Two electrons in a tilted box with a barrier, in one dimension

Two electrons (ħ = m = 1) move in the continuum between hard walls at x = ±5, in the potential v(x) = 0.5x + χ[0.25, 0.75], where χ is 1 on its interval and 0 elsewhere. They have the softened Coulomb repulsion w(r) = 1/√(r² + 0.0625). E is the lowest singlet, and E′ the lowest triplet.

Bounds, including those on w, one-electron levels and Onsager's cost, are rounded outwards (lower ones down, upper ones up). Gaps come from the printed numbers.

The lowest one-electron levels are:
orbital | free wavenumber | energy to first order in v | certified at least
1 | (1/10)π | 0.049 + 0.097 | −1.331
2 | (1/5)π | 0.197 + 0.010 | −0.452
3 | (3/10)π | 0.444 + 0.078 | 0.323
4 | (2/5)π | 0.790 + 0.036 | 1.039
5 | (1/2)π | 1.234 + 0.050 | 1.481
Dropping w gives E ≥ −2 × 1.331 = −2.662, and w ≥ w(10) ≥ 0.099 raises that to −2.563.

Onsager: w is positive definite, so the two electrons with countercharges 0.7 and 0.5 at −3.75 and −2 have energy ≥ 0, self-terms included. In place of their repulsion, v gains 0.7w(|x + 3.75|) + 0.5w(|x + 2|), at a cost of ½(2 + 0.7² + 0.5²)w(0) + 0.35w(1.75) ≤ 5.678. The new levels give E ≥ 2 × 0.478 − 5.678 = −4.722, worse than dropping w.

A preliminary trial state gives E ≤ −1.35. Bazley's inequality w ≥ P[P(w + c)⁻¹P]⁻¹P − c holds for any projection P and shift c > 0. If P keeps the orbital products with energy under the cutoff −1.35 + c, all others stay at or above −1.35, and a finite matrix gives the bound. For the orbitals (1,1) alone, ⟨w⟩ ≈ 1.768 would become 1/0.6326 − 0.3 ≈ 1.281 at c = 0.3. The cutoff −1.05 keeps (1,1) and (1,2), where 1/(w + 0.3) ≈ [[0.633, −0.144], [−0.144, 0.822]]. From unrounded entries and orbital energies, H becomes [[−1.31585, 0.28757], [0.28757, −0.81616]], which gives −1.447. The best trial state's main configurations in the first eight orbitals have these uncertified weights.
orbitals | energy | in that matrix's lowest state | in the best trial state
(1,1) | −2 × 1.331 = −2.662 | 0.8279 | 0.6421
(1,2) | −1.331 − 0.452 = −1.783 | 0.1721 | 0.2207
(2,2) | −2 × 0.452 = −0.904 | left out | 0.0664
(1,3) | −1.331 + 0.323 = −1.008 | left out | 0.0531
(2,3) | −0.452 + 0.323 = −0.129 | left out | 0.0060
(1,4) | −1.331 + 1.039 = −0.292 | left out | 0.0045
(1,5) | −1.331 + 1.481 = 0.150 | left out | 0.0024
all others | – | under 0.0005 | 0.0048

Rayleigh–Ritz gives upper bounds, and gaps are relative to w's effect, 1.30.
c | cutoff | states | lower | upper | gap | time
0.3 | −1.05 | 2 | −1.45 | −1.05 | 31% | 20 ms
2 | 0.65 | 9 | −1.374 | −1.343 | 2.4% | 20 ms
5 | 3.65 | 26 | −1.3630 | −1.3541 | 0.68% | 30 ms
10 | 8.65 | 66 | −1.3602 | −1.3575 | 0.21% | 30 ms
30 | 28.65 | 222 | −1.35919 | −1.35895 | 0.018% | 70 ms
So −1.35919 ≤ E ≤ −1.35895. The trial state has ⟨w⟩ ≈ 0.850 and largest natural occupations 1.733, 0.252, 0.014, 0.001.

The same method encloses the other state.
state | bound without w | main orbitals and weight | lower | upper | minus E
lowest triplet | −1.783 | (1,2), 95% | −1.189255 | −1.189221 | [0.169695, 0.169969]

Other repulsions give:
w | E | E′ − E
0.1/√(r² + 0.0625) | [−2.48910, −2.48907] | [0.77119, 0.77124]
0.25/√(r² + 0.0625) | [−2.24629, −2.24620] | [0.62330, 0.62341]
0.5/√(r² + 0.0625) | [−1.88966, −1.88945] | [0.41839, 0.41863]
1.5/√(r² + 0.0625) | [−1.00173, −1.00160] | [0.06925, 0.06943]